# A lower bound from separate bonds, with squares for the couplings between them: one N–O σ bond and one O–H σ bond of the singlet [C]=C=NO

The singlet C₂HNO (SMILES [C]=C=NO, with its heavy atoms numbered from the left). Bond lengths in Å: N–O 1.32; O–H 0.98. We keep 4 electrons in 4 atom-centred combinations of RHF/6-31G* orbitals, and freeze the other 24. They are 1 = sp(N→O), 2 = sp(O→N), 3 = sp(O→H), 4 = s(H). Only the Coulomb integrals (pp|qq) and the larger exchange integrals (pq|pq) are kept, and the mean field of the others is included in h.

H = Σ h_pq E_pq + ½ Σ (pq|rs) (E_pq E_rs − δ_qr E_ps), where E_pq = a†_p↑ a_q↑ + a†_p↓ a_q↓. It is defined by these rounded integrals, in millihartree, with h_pq = h_qp and (pq|rs) = (qp|rs) = (rs|pq). Any others are zero.
h11 = −2043, h22 = −2817, h33 = −2960, h44 = −1724, h12 = −532, h13 = −127, h14 = −81, h23 = −170, h24 = −1, h34 = −446
(11|11) = 937, (11|22) = 571, (11|33) = 435, (11|44) = 293, (22|22) = 1027, (22|33) = 834, (22|44) = 418, (33|33) = 1078, (33|44) = 548, (44|44) = 776
(23|23) = 79

Proved bounds are rounded outwards, the gaps between them come from the printed numbers, and a number after “at most” is rounded up. Means, estimates and other approximate numbers below are rounded one at a time, so a list of them can miss its exact total in the last digit, and one that shows as zero may just be small. The bounds and gains that are used to compare choices come from unrounded coefficients, so a proof with rounded ones can differ from them. Choices that are combined are tuned again together, so their gains do not simply add.

The aim is to bound the lowest energy E of 4 electrons from below, while solving nothing larger than two orbitals. Write E12 for E_pq with p = 1 and q = 2, n1 = E11, T12 = E12 + E21, d1 = n1 (n1 − 1)/2 for double occupation, and |X|² = X†X.

An exchange integral K = (pq|pq) contributes −½ K n_p n_q − 2K S_p·S_q + K P_pq to H, where S_p is the spin in orbital p and P_pq = (E_pq² + E_qp²)/2 moves a pair. Between fragments, count its first term as part of the Coulomb repulsion.

## Choosing the fragments

Keep together pairs of orbitals that form bonds in the Hartree–Fock state, and give each fragment the number of electrons that it has there, rounded:
A: orbitals 1 and 2, joined by h12 = −532, with two electrons
B: orbitals 3 and 4, joined by h34 = −446, with two electrons
Solving each bond in the mean field of the rest gives occupations near m = (0.9, 1.1, 1.4, 0.6). The potential that these put on each orbital from the other fragments is (784.8, 1363.1, 1265.45, 723.5). Measure each fragment's excess of electrons Q, and each bond's dipole D, from them:
QA = n1 + n2 − 2, QB = n3 + n4 − 2
DA = (n1 − n2)/2 + 0.1, DB = (n3 − n4)/2 − 0.4

Then, with the mean field's double counting as the constant,
H = −2205.73 + HA + HB + W − 127 T13 − 81 T14 − 170 T23 − T24 − 158 S2·S3 + 79 P23
HA = −1258.2 n1 − 1453.9 n2 + 937 d1 + 1027 d2 + 571 n1 n2 − 532 T12
HB = −1694.55 n3 − 1000.5 n4 + 1078 d3 + 776 d4 + 548 n3 n4 − 446 T34
W = 485.125 QA QB + 259.25 QA DB − 242.25 QB DA − 234.5 DA DB

## A trial state

Each bond's lowest singlet comes from a 3 × 3 matrix. With the electrons created in the order of their orbitals, up before down, the fragments' states are close to
φA = 37|20⟩ + 50|↑↓⟩ − 50|↓↑⟩ + 47|02⟩, with ⟨HA⟩ ≈ −3026.3 and ⟨DA²⟩ ≈ 0.41
φB = 50|20⟩ + 37|↑↓⟩ − 37|↓↑⟩ + 19|02⟩, with ⟨HB⟩ ≈ −2974.3 and ⟨DB²⟩ ≈ 0.37
From the unrounded means, their product Φ has an energy of about −8206.4. Mixing in a little of what the couplings do to it, in amounts that are tuned numerically with the whole of H, gives
ψ = (1 + 0.09 DA DB + 0.03 E13 + 0.02 E14 + 0.02 E23 + 0.06 E31 + 0.08 E32 − 0.02 E42) Φ
and summing exactly over its determinants shows that E ≤ −8218.9.

## A first bound

Each T lies between −2 and 2, so the hops between fragments contribute at least −758. Each P_pq − 2 S_p·S_q is at least −1, as its two parts act on different occupations, so the exchange contributes at least −79. W has only cross terms, and since 2xy ≥ −x² − y², it becomes a sum of squares once enough of each Q² and D² is added. What is added is subtracted from that fragment's Hamiltonian. The amounts are tuned numerically. A Q² costs nothing so long as the fragment still prefers its own number of electrons, but a D² costs its mean value, so the tuning keeps those small.

Completing squares exactly, with the last Q eliminated, confirms that
W + 612 QA² + 571 QB² + 156 DA² + 170 DB² ≥ 0.
Subtract from each fragment's Hamiltonian all the terms that were added for it to complete squares, and also μQ, with μ = −315, which changes nothing as the Q add up to zero. Its lowest levels with each number of electrons, rounded down, are then these.

| fragment | 0 | 1 | 2 | 3 | 4 |
| --- | --- | --- | --- | --- | --- |
| A | −3079.6 | −2862.0 | −3092.1 | −2815.1 | −2995.8 |
| B | −2941.2 | −2829.4 | −3039.4 | −2809.3 | −3025.3 |

Adding the lowest of each gives E ≥ −2205.73 − 758 − 79 − 3092.1 − 3039.4 = −9174.23.

The lower bound is at most 955.4 below the upper bound. Evaluating each nonnegative part in ψ shows where that slack lies.

| part | slack |
| --- | --- |
| the bound on the hops | 737.8 |
| the bound on the exchange | 79.1 |
| the quadratic form | 126.0 |
| fragment A, above its lowest level | 5.9 |
| fragment B, above its lowest level | 6.5 |
| rounding of the total and of the rows above | 0.1 |

## What to improve

The couplings lower the energy from Φ to ψ by only about 12.5, as they act at second order, while this bound pays for them at first order. The cure is to use squares whose large part gives zero on Φ.

For the hops, it may help to use each bond's bonding and antibonding orbitals, which are nearly full and nearly empty unless the bond is stretched. Name them after the bond, with a star for antibonding. Before normalizing, simple ones are
A = (1, 1) and A* = (1, −1) on orbitals 1 and 2, with ⟨nA*⟩ ≈ 0.02 in φA
B = (4, 3) and B* = (3, −4) on orbitals 3 and 4, with ⟨nB*⟩ ≈ 0.02 in φB
Between the normalized orbitals, the hops are
−(1434/√50) T(A, B) − (563/√50) T(A, B*) − (68/√50) T(A*, B) + (449/√50) T(A*, B*)

With the best coefficients, better squares would gain this much (computed, not proved).

| better squares for | gain |
| --- | --- |
| the hops as they stand | 242.6 |
| the hops in terms of bonding and antibonding orbitals | 691.1 |
| the exchange | 62.2 |
| the dipoles | 121.7 |

Combined with the exchange and the dipoles, the two ways of treating the hops would gain about 472.5 and 884.6 in all, when tuned together. Treat the hops in terms of bonding and antibonding orbitals, the exchange and the dipoles.

Besides rounding, two things can make a proof fall short: its tuning leaves safety margins, and it doesn't split a coupling between two fragments if either unrounded part would be under a fifth of it.

## Squares for the hops that Pauli's principle blocks

A hop τ T between two nearly full orbitals p and q can hardly act. Summing over spin, |α a_p† − τ a_q†|²/α = τ T_pq + α (2 − n_p) + (τ²/α)(2 − n_q), in which both new terms nearly vanish on Φ. Between two nearly empty orbitals, use |α a_p + τ a_q|²/α in the same way. With α tuned, and rounding up,
−(1434/√50) T(A, B) + 175.1(2 − nA) + 235(2 − nB) ≥ 0
(449/√50) T(A*, B*) + 70.7 nA* + 57.1 nB* ≥ 0

## Squares for the charge transfer

Let [Q > 0] and [Q < 0] project on too many and too few electrons in the fragment of orbital p. Removing an electron from p either starts from Q > 0 or ends at Q < 0, so, summing over spin,
|α a_p [Q > 0] + τ a_q|²/α + |α′ a_p† [Q < 0] − τ a_q†|²/α′ = τ T_pq + α n_p [Q > 0] + (τ²/α) n_q + α′ (2 − n_p) [Q < 0] + (τ²/α′)(2 − n_q).
The terms with α and α′ act only on ionized fragments, whose levels have room to come down. A hop's coefficient can be split into a part τ for each of its ends, to use the room in both fragments. With tuned values, and rounding up,
−(207/√50) T(A, B*) + 54.1 nA [QA > 0] + 15.9 nB* + 170(2 − nA) [QA < 0] + 5.1(2 − nB*) ≥ 0
−(356/√50) T(A, B*) + 294 nB* [QB > 0] + 8.7 nA + 94.3(2 − nB*) [QB < 0] + 26.9(2 − nA) ≥ 0
−(68/√50) T(A*, B) + 96 nA* [QA > 0] + nB + 10(2 − nA*) [QA < 0] + 9.3(2 − nB) ≥ 0

## Squares for the exchange

The spin S_p of one orbital in a bond turns the bond's singlet into its triplet. So does the anti-Hermitian spin current S_pq − S_qp, where S_pq = ½ a_p† σ a_q with σ the Pauli matrices. A combination Y of the two annihilates the singlet if, apart from its sign, the current's coefficient is the covalent amplitude divided by the sum of the ionic ones. Rounding that gives
Y2 = S2 + 0.6(S12 − S21)
Y3 = S3 − 0.54(S34 − S43)

For a spin S_r in another fragment, summing over components, |α Y_p + ½ τ S_r|²/α = τ S_p·S_r + α |Y_p|² + (τ²/4α) S_r², and α can grow until an excited level of p's fragment comes down to its ground state. With tuned values, and rounding up,
−118 S2·S3 + 184|Y2|² + 19 S3² ≥ 0
−40 S2·S3 + 74|Y3|² + 5.5 S2² ≥ 0

Removing a pair from orbital p, with b_p = a_p↓ a_p↑, either starts from Q > 0 in its fragment or ends at Q < −1. With brackets for the projectors on these, and e_p = 1 − n_p + d_p for an empty orbital, the squares |α b_p [Q > 0] + τ b_q|²/α + |α′ b_p† [Q < −1] + τ b_q†|²/α′ give, after rounding up,
48 P23 + 268 d2 [QA > 0] + 8.6 d3 + 261 e2 [QA < −1] + 8.9 e3 ≥ 0
31 P23 + 102 d3 [QB > 0] + 9.5 d2 + 468 e3 [QB < −1] + 2.1 e2 ≥ 0

## Squares for the dispersion

Give half of each product of two dipoles to each of its bonds. The terms of W with a dipole are then Σ D V, where the fields are
VA = −242.25 QB − 117.25 DB
VB = 259.25 QA − 117.25 DA
D doesn't vanish on a bond's state φ, but the anti-Hermitian current E_pq − E_qp excites φ in nearly the same way. So R = D + y (E_pq − E_qp) nearly annihilates it, when y minimizes the length of Rφ:
RA = DA − 0.42(E12 − E21), with ⟨|RA|²⟩ ≈ 0.000 in φA
RB = DB − 0.4(E34 − E43), with ⟨|RB|²⟩ ≈ 0.004 in φB
The current drops out of the cross term of the square w |R + V/2w|² = w |R|² + D V + V²/4w, because it commutes with V. That replaces D V by −V²/4w, a polarization energy, and subtracts w |R|² from the bond's Hamiltonian. So w can grow until that brings one of the bond's other levels down to φ. Tuning all the coefficients together gives w = 411 for A and w = 308 for B. What is left of W is its terms with two Q, which we call W′.

## The improved bound

Completing squares exactly, with the last Q eliminated, confirms that
W′ − VA²/1644 − VB²/1232 + 365 QA² + 306 QB² + 23 DA² + 17 DB² ≥ 0.
Subtract from each fragment's Hamiltonian all the terms that were added for it to complete squares, and also μQ, with μ = −281, which changes nothing as the Q add up to zero. Its lowest levels with each number of electrons, rounded down, are then these.

| fragment | 0 | 1 | 2 | 3 | 4 |
| --- | --- | --- | --- | --- | --- |
| A | −3053.5 | −3062.2 | −3068.2 | −3064.0 | −2815.1 |
| B | −3002.3 | −3012.8 | −3016.5 | −3013.1 | −2904.7 |

Adding the lowest of each gives E ≥ −2205.73 − 3068.2 − 3016.5 = −8290.43.

The lower bound is at most 71.6 below the upper bound. Evaluating each nonnegative part in ψ shows where that slack lies.

| part | slack |
| --- | --- |
| the squares for T(A, B) | 11.8 |
| the squares for T(A, B*) | 12.0 |
| the squares for T(A*, B) | 1.8 |
| the squares for T(A*, B*) | 2.5 |
| the squares for S2·S3 | 10.0 |
| the squares for P23 | 7.9 |
| the square with RA | 1.2 |
| the square with RB | 4.0 |
| the quadratic form | 8.9 |
| fragment A, above its lowest level | 5.3 |
| fragment B, above its lowest level | 6.1 |
| rounding of the total and of the rows above | 0.1 |

## Result

So, rounding outwards, −8290.5 ≤ E ≤ −8218.9 is proved for this Hamiltonian. The window is 71.6 millihartree wide. Diagonalizing in floating point gives E ≈ −8220.8, which isn't part of the proof.

# The same method for one N–O σ bond and one O–H σ bond of the singlet [C]=C=NO with its O–H bond stretched to 1.25 Å

The singlet C₂HNO (SMILES [C]=C=NO, with its heavy atoms numbered from the left), with its O–H bond stretched from 0.98 to 1.25 Å. Bond lengths in Å: N–O 1.32. We keep 4 electrons in 4 atom-centred combinations of RHF/6-31G* orbitals, and freeze the other 24. They are 1 = sp(N→O), 2 = sp(O→N), 3 = sp(O→H), 4 = s(H). Only the Coulomb integrals (pp|qq) and the larger exchange integrals (pq|pq) are kept, and the mean field of the others is included in h.

H = Σ h_pq E_pq + ½ Σ (pq|rs) (E_pq E_rs − δ_qr E_ps), where E_pq = a†_p↑ a_q↑ + a†_p↓ a_q↓. It is defined by these rounded integrals, in millihartree, with h_pq = h_qp and (pq|rs) = (qp|rs) = (rs|pq). Any others are zero.
h11 = −2029, h22 = −2733, h33 = −2737, h44 = −1602, h12 = −530, h13 = −126, h14 = −46, h23 = −145, h24 = 25, h34 = −272
(11|11) = 935, (11|22) = 569, (11|33) = 439, (11|44) = 270, (22|22) = 1028, (22|33) = 812, (22|44) = 363, (33|33) = 977, (33|44) = 457, (44|44) = 731
(23|23) = 74

The aim is to bound the lowest energy E of 4 electrons from below, while solving nothing larger than two orbitals.

## Choosing the fragments

Keep together pairs of orbitals that form bonds in the Hartree–Fock state, and give each fragment the number of electrons that it has there, rounded:
A: orbitals 1 and 2, joined by h12 = −530, with two electrons
B: orbitals 3 and 4, joined by h34 = −272, with two electrons
Solving each bond in the mean field of the rest gives occupations near m = (0.9, 1.1, 1.4, 0.6). The potential that these put on each orbital from the other fragments is (776.6, 1302.8, 1247.6, 642.3). Measure each fragment's excess of electrons Q, and each bond's dipole D, from them:
QA = n1 + n2 − 2, QB = n3 + n4 − 2
DA = (n1 − n2)/2 + 0.1, DB = (n3 − n4)/2 − 0.4

Then, with the mean field's double counting as the constant,
H = −2132.02 + HA + HB + W − 126 T13 − 46 T14 − 145 T23 + 25 T24 − 148 S2·S3 + 74 P23
HA = −1252.4 n1 − 1430.2 n2 + 935 d1 + 1028 d2 + 569 n1 n2 − 530 T12
HB = −1489.4 n3 − 959.7 n4 + 977 d3 + 731 d4 + 457 n3 n4 − 272 T34
W = 461.75 QA QB + 290.5 QA DB − 214.5 QB DA − 243 DA DB

## A trial state

Each bond's lowest singlet comes from a 3 × 3 matrix. With the electrons created in the order of their orbitals, up before down, the fragments' states are close to
φA = 37|20⟩ + 50|↑↓⟩ − 50|↓↑⟩ + 46|02⟩, with ⟨HA⟩ ≈ −2992.6 and ⟨DA²⟩ ≈ 0.40
φB = 50|20⟩ + 41|↑↓⟩ − 41|↓↑⟩ + 17|02⟩, with ⟨HB⟩ ≈ −2444.2 and ⟨DB²⟩ ≈ 0.33
From the unrounded means, their product Φ has an energy of about −7568.7. Mixing in a little of what the couplings do to it, in amounts that are tuned numerically with the whole of H, gives
ψ = (1 + 0.1 DA DB + 0.03 E13 + 0.02 E14 + 0.1 E31 + 0.14 E32 − 0.02 E42) Φ
and summing exactly over its determinants shows that E ≤ −7593.9.

## A first bound

Each T lies between −2 and 2, so the hops between fragments contribute at least −684. Each P_pq − 2 S_p·S_q is at least −1, as its two parts act on different occupations, so the exchange contributes at least −74.

Completing squares exactly, with the last Q eliminated, confirms that
W + 606 QA² + 432 QB² + 162 DA² + 194 DB² ≥ 0.
Subtract from each fragment's Hamiltonian all the terms that were added for it to complete squares, and also μQ, with μ = −311, which changes nothing as the Q add up to zero. Its lowest levels with each number of electrons, rounded down, are then these.

| fragment | 0 | 1 | 2 | 3 | 4 |
| --- | --- | --- | --- | --- | --- |
| A | −3047.7 | −2835.4 | −3061.0 | −2772.2 | −2929.9 |
| B | −2381.1 | −2377.4 | −2514.1 | −2385.7 | −2499.3 |

Adding the lowest of each gives E ≥ −2132.02 − 684 − 74 − 3061 − 2514.1 = −8465.12.

The lower bound is at most 871.3 below the upper bound.

| part | slack |
| --- | --- |
| the bound on the hops | 640.5 |
| the bound on the exchange | 74.1 |
| the quadratic form | 135.2 |
| fragment A, above its lowest level | 10.1 |
| fragment B, above its lowest level | 11.3 |
| rounding of the total and of the rows above | 0.1 |

## What to improve

The couplings lower the energy from Φ to ψ by only about 25.2, as they act at second order, while this bound pays for them at first order.

For the hops, it may help to use each bond's bonding and antibonding orbitals, which are nearly full and nearly empty unless the bond is stretched. Before normalizing, simple ones are
A = (1, 1) and A* = (1, −1) on orbitals 1 and 2, with ⟨nA*⟩ ≈ 0.02 in φA
B = (4, 3) and B* = (3, −4) on orbitals 3 and 4, with ⟨nB*⟩ ≈ 0.04 in φB
Between the normalized orbitals, the hops are
−(1147/√50) T(A, B) − (729/√50) T(A, B*) − (137/√50) T(A*, B) + (341/√50) T(A*, B*)

With the best coefficients, better squares would gain this much (computed, not proved).

| better squares for | gain |
| --- | --- |
| the hops as they stand | 161.5 |
| the hops in terms of bonding and antibonding orbitals | 571.7 |
| the exchange | 56.3 |
| the dipoles | 123.9 |

Combined with the exchange and the dipoles, the two ways of treating the hops would gain about 374.9 and 750.3 in all, when tuned together. Treat the hops in terms of bonding and antibonding orbitals, the exchange and the dipoles.

## Squares for the hops that Pauli's principle blocks

With α tuned, and rounding up,
−(1147/√50) T(A, B) + 168(2 − nA) + 156.7(2 − nB) ≥ 0
(341/√50) T(A*, B*) + 72.5 nA* + 32.1 nB* ≥ 0

## Squares for the charge transfer

With tuned values, and rounding up,
−(345/√50) T(A, B*) + 83.9 nA [QA > 0] + 28.4 nB* + 156(2 − nA) [QA < 0] + 15.3(2 − nB*) ≥ 0
−(384/√50) T(A, B*) + 175 nB* [QB > 0] + 16.9 nA + 74.9(2 − nB*) [QB < 0] + 39.4(2 − nA) ≥ 0
−(137/√50) T(A*, B) + 15.1 nB [QB > 0] + 25 nA* + 101(2 − nB) [QB < 0] + 3.8(2 − nA*) ≥ 0

## Squares for the exchange

The spin S_p of one orbital in a bond turns the bond's singlet into its triplet. So does the anti-Hermitian spin current S_pq − S_qp, where S_pq = ½ a_p† σ a_q with σ the Pauli matrices. A combination Y of the two annihilates the singlet if, apart from its sign, the current's coefficient is the covalent amplitude divided by the sum of the ionic ones. Rounding that gives
Y2 = S2 + 0.6(S12 − S21)

With tuned values, and rounding up,
−148 S2·S3 + 165|Y2|² + 33.2 S3² ≥ 0

Removing a pair from orbital p, with b_p = a_p↓ a_p↑, either starts from Q > 0 in its fragment or ends at Q < −1. With brackets for the projectors on these, and e_p = 1 − n_p + d_p for an empty orbital, the squares |α b_p [Q > 0] + τ b_q|²/α + |α′ b_p† [Q < −1] + τ b_q†|²/α′ give
47 P23 + 145 d2 [QA > 0] + 15.3 d3 + 76.4 e2 [QA < −1] + 29 e3 ≥ 0
27 P23 + 67 d3 [QB > 0] + 10.9 d2 + 503 e3 [QB < −1] + 1.5 e2 ≥ 0

## Squares for the dispersion

The terms of W with a dipole are then Σ D V, where the fields are
VA = −214.5 QB − 121.5 DB
VB = 290.5 QA − 121.5 DA
D doesn't vanish on a bond's state φ, but the anti-Hermitian current E_pq − E_qp excites φ in nearly the same way. So R = D + y (E_pq − E_qp) nearly annihilates it, when y minimizes the length of Rφ:
RA = DA − 0.41(E12 − E21), with ⟨|RA|²⟩ ≈ 0.000 in φA
RB = DB − 0.35(E34 − E43), with ⟨|RB|²⟩ ≈ 0.012 in φB
Tuning all the coefficients together gives w = 469 for A and w = 276 for B.

## The improved bound

Completing squares exactly, with the last Q eliminated, confirms that
W′ − VA²/1876 − VB²/1104 + 435 QA² + 186 QB² + 39 DA² + 20 DB² ≥ 0.
Subtract from each fragment's Hamiltonian all the terms that were added for it to complete squares, and also μQ, with μ = −245, which changes nothing as the Q add up to zero. Its lowest levels with each number of electrons, rounded down, are then these.

| fragment | 0 | 1 | 2 | 3 | 4 |
| --- | --- | --- | --- | --- | --- |
| A | −3047.4 | −3055.7 | −3061.3 | −3056.3 | −2933.8 |
| B | −2509.2 | −2520.2 | −2522.9 | −2519.7 | −2247.1 |

Adding the lowest of each gives E ≥ −2132.02 − 3061.3 − 2522.9 = −7716.22.

The lower bound is at most 122.4 below the upper bound.

| part | slack |
| --- | --- |
| the squares for T(A, B) | 15.6 |
| the squares for T(A, B*) | 32.5 |
| the squares for T(A*, B) | 7.1 |
| the squares for T(A*, B*) | 3.2 |
| the squares for S2·S3 | 14.5 |
| the squares for P23 | 11.8 |
| the square with RA | 1.1 |
| the square with RB | 8.3 |
| the quadratic form | 15.5 |
| fragment A, above its lowest level | 3.9 |
| fragment B, above its lowest level | 8.8 |
| rounding of the total and of the rows above | 0.1 |

## Result

So, rounding outwards, −7716.3 ≤ E ≤ −7593.9 is proved for this Hamiltonian. The window is 122.4 millihartree wide. Diagonalizing in floating point gives E ≈ −7596.7, which isn't part of the proof.

# The same method for one N–O σ bond and one O–H σ bond of the singlet [C]=C=NO with its O–H bond stretched to 2.00 Å

The singlet C₂HNO (SMILES [C]=C=NO, with its heavy atoms numbered from the left), with its O–H bond stretched from 0.98 to 2.00 Å. Bond lengths in Å: N–O 1.32. We keep 4 electrons in 4 atom-centred combinations of RHF/6-31G* orbitals, and freeze the other 24. They are 1 = sp(N→O), 2 = sp(O→N), 3 = sp(O→H), 4 = s(H). Only the Coulomb integrals (pp|qq) and the larger exchange integrals (pq|pq) are kept, and the mean field of the others is included in h.

H = Σ h_pq E_pq + ½ Σ (pq|rs) (E_pq E_rs − δ_qr E_ps), where E_pq = a†_p↑ a_q↑ + a†_p↓ a_q↓. It is defined by these rounded integrals, in millihartree, with h_pq = h_qp and (pq|rs) = (qp|rs) = (rs|pq). Any others are zero.
h11 = −2018, h22 = −2585, h33 = −2386, h44 = −1279, h12 = −521, h13 = −132, h14 = 11, h23 = −92, h24 = 50, h34 = −83
(11|11) = 932, (11|22) = 563, (11|33) = 441, (11|44) = 235, (22|22) = 1021, (22|33) = 773, (22|44) = 261, (33|33) = 824, (33|44) = 294, (44|44) = 597
(23|23) = 66

The aim is to bound the lowest energy E of 4 electrons from below, while solving nothing larger than two orbitals.

## Choosing the fragments

Keep together pairs of orbitals that form bonds in the Hartree–Fock state, and give each fragment the number of electrons that it has there, rounded:
A: orbitals 1 and 2, joined by h12 = −521, with two electrons
B: orbitals 3 and 4, joined by h34 = −83, with two electrons
Solving each bond in the mean field of the rest gives occupations near m = (0.9, 1.1, 1.2, 0.8). The potential that these put on each orbital from the other fragments is (717.2, 1096.8, 1210.9, 498.6). Measure each fragment's excess of electrons Q, and each bond's dipole D, from them:
QA = n1 + n2 − 2, QB = n3 + n4 − 2
DA = (n1 − n2)/2 + 0.1, DB = (n3 − n4)/2 − 0.2

Then, with the mean field's double counting as the constant,
H = −1851.96 + HA + HB + W − 132 T13 + 11 T14 − 92 T23 + 50 T24 − 132 S2·S3 + 66 P23
HA = −1300.8 n1 − 1488.2 n2 + 932 d1 + 1021 d2 + 563 n1 n2 − 521 T12
HB = −1175.1 n3 − 780.4 n4 + 824 d3 + 597 d4 + 294 n3 n4 − 83 T34
W = 419.25 QA QB + 342.5 QA DB − 162.5 QB DA − 273 DA DB

## A trial state

Each bond's lowest singlet comes from a 3 × 3 matrix. With the electrons created in the order of their orbitals, up before down, the fragments' states are close to
φA = 37|20⟩ + 50|↑↓⟩ − 50|↓↑⟩ + 46|02⟩, with ⟨HA⟩ ≈ −3088.0 and ⟨DA²⟩ ≈ 0.40
φB = 39|20⟩ + 50|↑↓⟩ − 50|↓↑⟩ + 11|02⟩, with ⟨HB⟩ ≈ −1742.8 and ⟨DB²⟩ ≈ 0.20
From the unrounded means, their product Φ has an energy of about −6682.8. Mixing in a little of what the couplings do to it, in amounts that are tuned numerically with the whole of H, gives
ψ = (1 + 0.12 DA DB + 0.04 E13 − 0.05 E23 + 0.14 E31 + 0.21 E32 − 0.03 E42) Φ
and summing exactly over its determinants shows that E ≤ −6735.0.

## A first bound

Each T lies between −2 and 2, so the hops between fragments contribute at least −570. Each P_pq − 2 S_p·S_q is at least −1, as its two parts act on different occupations, so the exchange contributes at least −66.

Completing squares exactly, with the last Q eliminated, confirms that
W + 599 QA² + 275 QB² + 164 DA² + 253 DB² ≥ 0.
Subtract from each fragment's Hamiltonian all the terms that were added for it to complete squares, and also μQ, with μ = −312, which changes nothing as the Q add up to zero. Its lowest levels with each number of electrons, rounded down, are then these.

| fragment | 0 | 1 | 2 | 3 | 4 |
| --- | --- | --- | --- | --- | --- |
| A | −3021.7 | −2874.9 | −3156.9 | −2932.7 | −3146.7 |
| B | −1734.2 | −1806.8 | −1811.7 | −1760.6 | −1800.2 |

Adding the lowest of each gives E ≥ −1851.96 − 570 − 66 − 3156.9 − 1811.7 = −7456.56.

The lower bound is at most 721.6 below the upper bound.

| part | slack |
| --- | --- |
| the bound on the hops | 483.3 |
| the bound on the exchange | 65.5 |
| the quadratic form | 131.4 |
| fragment A, above its lowest level | 20.3 |
| fragment B, above its lowest level | 21.0 |
| rounding of the total and of the rows above | 0.1 |

## What to improve

The couplings lower the energy from Φ to ψ by only about 52.2, as they act at second order, while this bound pays for them at first order.

For the hops, it may help to use each bond's bonding and antibonding orbitals, which are nearly full and nearly empty unless the bond is stretched. Before normalizing, simple ones are
A = (1, 1) and A* = (1, −1) on orbitals 1 and 2, with ⟨nA*⟩ ≈ 0.02 in φA
B = (4, 3) and B* = (3, −4) on orbitals 3 and 4, with ⟨nB*⟩ ≈ 0.22 in φB
Between the normalized orbitals, the hops are
−(713/√50) T(A, B) − (916/√50) T(A, B*) − (277/√50) T(A*, B) + (36/√50) T(A*, B*)

With the best coefficients, better squares would gain this much (computed, not proved).

| better squares for | gain |
| --- | --- |
| the hops as they stand | 88.7 |
| the hops in terms of bonding and antibonding orbitals | 353.2 |
| the exchange | 46.9 |
| the dipoles | 110.2 |

Combined with the exchange and the dipoles, the two ways of treating the hops would gain about 224.0 and 415.7 in all, when tuned together. Treat the hops in terms of bonding and antibonding orbitals, the exchange and the dipoles.

## Squares for the hops that Pauli's principle blocks

With α tuned, and rounding up,
−(713/√50) T(A, B) + 191(2 − nA) + 53.3(2 − nB) ≥ 0
(36/√50) T(A*, B*) + 8.4 nA* + 3.1 nB* ≥ 0

Bond B doesn't fit that premise well: 2 − nB and nB* both have a mean of about 0.22 in Φ, so its terms don't nearly vanish, and its squares, though still valid, can leave more slack.

## Squares for the charge transfer

With tuned values, and rounding up,
−(651/√50) T(A, B*) + 116 nA [QA > 0] + 73.1 nB* + 143(2 − nA) [QA < 0] + 59.3(2 − nB*) ≥ 0
−(265/√50) T(A, B*) + 62.3 nB* [QB > 0] + 22.6 nA + 28.6(2 − nB*) [QB < 0] + 49.2(2 − nA) ≥ 0
−(133/√50) T(A*, B) + 26 nA* [QA > 0] + 13.7 nB + 29(2 − nA*) [QA < 0] + 12.2(2 − nB) ≥ 0
−(144/√50) T(A*, B) + 22.2 nB [QB > 0] + 18.7 nA* + 33(2 − nB) [QB < 0] + 12.6(2 − nA*) ≥ 0

## Squares for the exchange

The spin S_p of one orbital in a bond turns the bond's singlet into its triplet. So does the anti-Hermitian spin current S_pq − S_qp, where S_pq = ½ a_p† σ a_q with σ the Pauli matrices. A combination Y of the two annihilates the singlet if, apart from its sign, the current's coefficient is the covalent amplitude divided by the sum of the ionic ones. Rounding that gives
Y2 = S2 + 0.6(S12 − S21)

With tuned values, and rounding up,
−132 S2·S3 + 93.7|Y2|² + 46.5 S3² ≥ 0

Removing a pair from orbital p, with b_p = a_p↓ a_p↑, either starts from Q > 0 in its fragment or ends at Q < −1. With brackets for the projectors on these, and e_p = 1 − n_p + d_p for an empty orbital, the squares |α b_p [Q > 0] + τ b_q|²/α + |α′ b_p† [Q < −1] + τ b_q†|²/α′ give
66 P23 + 97.3 d2 [QA > 0] + 44.8 d3 + 31.2 e2 [QA < −1] + 140 e3 ≥ 0

## Squares for the dispersion

The terms of W with a dipole are then Σ D V, where the fields are
VA = −162.5 QB − 136.5 DB
VB = 342.5 QA − 136.5 DA
D doesn't vanish on a bond's state φ, but the anti-Hermitian current E_pq − E_qp excites φ in nearly the same way. So R = D + y (E_pq − E_qp) nearly annihilates it, when y minimizes the length of Rφ:
RA = DA − 0.41(E12 − E21), with ⟨|RA|²⟩ ≈ 0.000 in φA
RB = DB − 0.23(E34 − E43), with ⟨|RB|²⟩ ≈ 0.028 in φB
Tuning all the coefficients together gives w = 561 for A and w = 262 for B.

## The improved bound

Completing squares exactly, with the last Q eliminated, confirms that
W′ − VA²/2244 − VB²/1048 + 433 QA² + 145 QB² + 89 DA² + 27 DB² ≥ 0.
Subtract from each fragment's Hamiltonian all the terms that were added for it to complete squares, and also μQ, with μ = −282, which changes nothing as the Q add up to zero. Its lowest levels with each number of electrons, rounded down, are then these.

| fragment | 0 | 1 | 2 | 3 | 4 |
| --- | --- | --- | --- | --- | --- |
| A | −3183.3 | −3194.4 | −3200.1 | −3196.2 | −3028.2 |
| B | −1668.4 | −1992.2 | −1993.7 | −1992.7 | −1735.2 |

Adding the lowest of each gives E ≥ −1851.96 − 3200.1 − 1993.7 = −7045.76.

The lower bound is at most 310.8 below the upper bound.

| part | slack |
| --- | --- |
| the squares for T(A, B) | 17.5 |
| the squares for T(A, B*) | 110.2 |
| the squares for T(A*, B) | 52.1 |
| the squares for T(A*, B*) | 1.0 |
| the squares for S2·S3 | 26.3 |
| the squares for P23 | 14.2 |
| the square with RA | 1.0 |
| the square with RB | 14.9 |
| the quadratic form | 33.3 |
| fragment A, above its lowest level | 2.0 |
| fragment B, above its lowest level | 38.2 |
| rounding of the total and of the rows above | 0.1 |

## Result

So, rounding outwards, −7045.8 ≤ E ≤ −6735.0 is proved for this Hamiltonian. The window is 310.8 millihartree wide. Diagonalizing in floating point gives E ≈ −6739.7, which isn't part of the proof.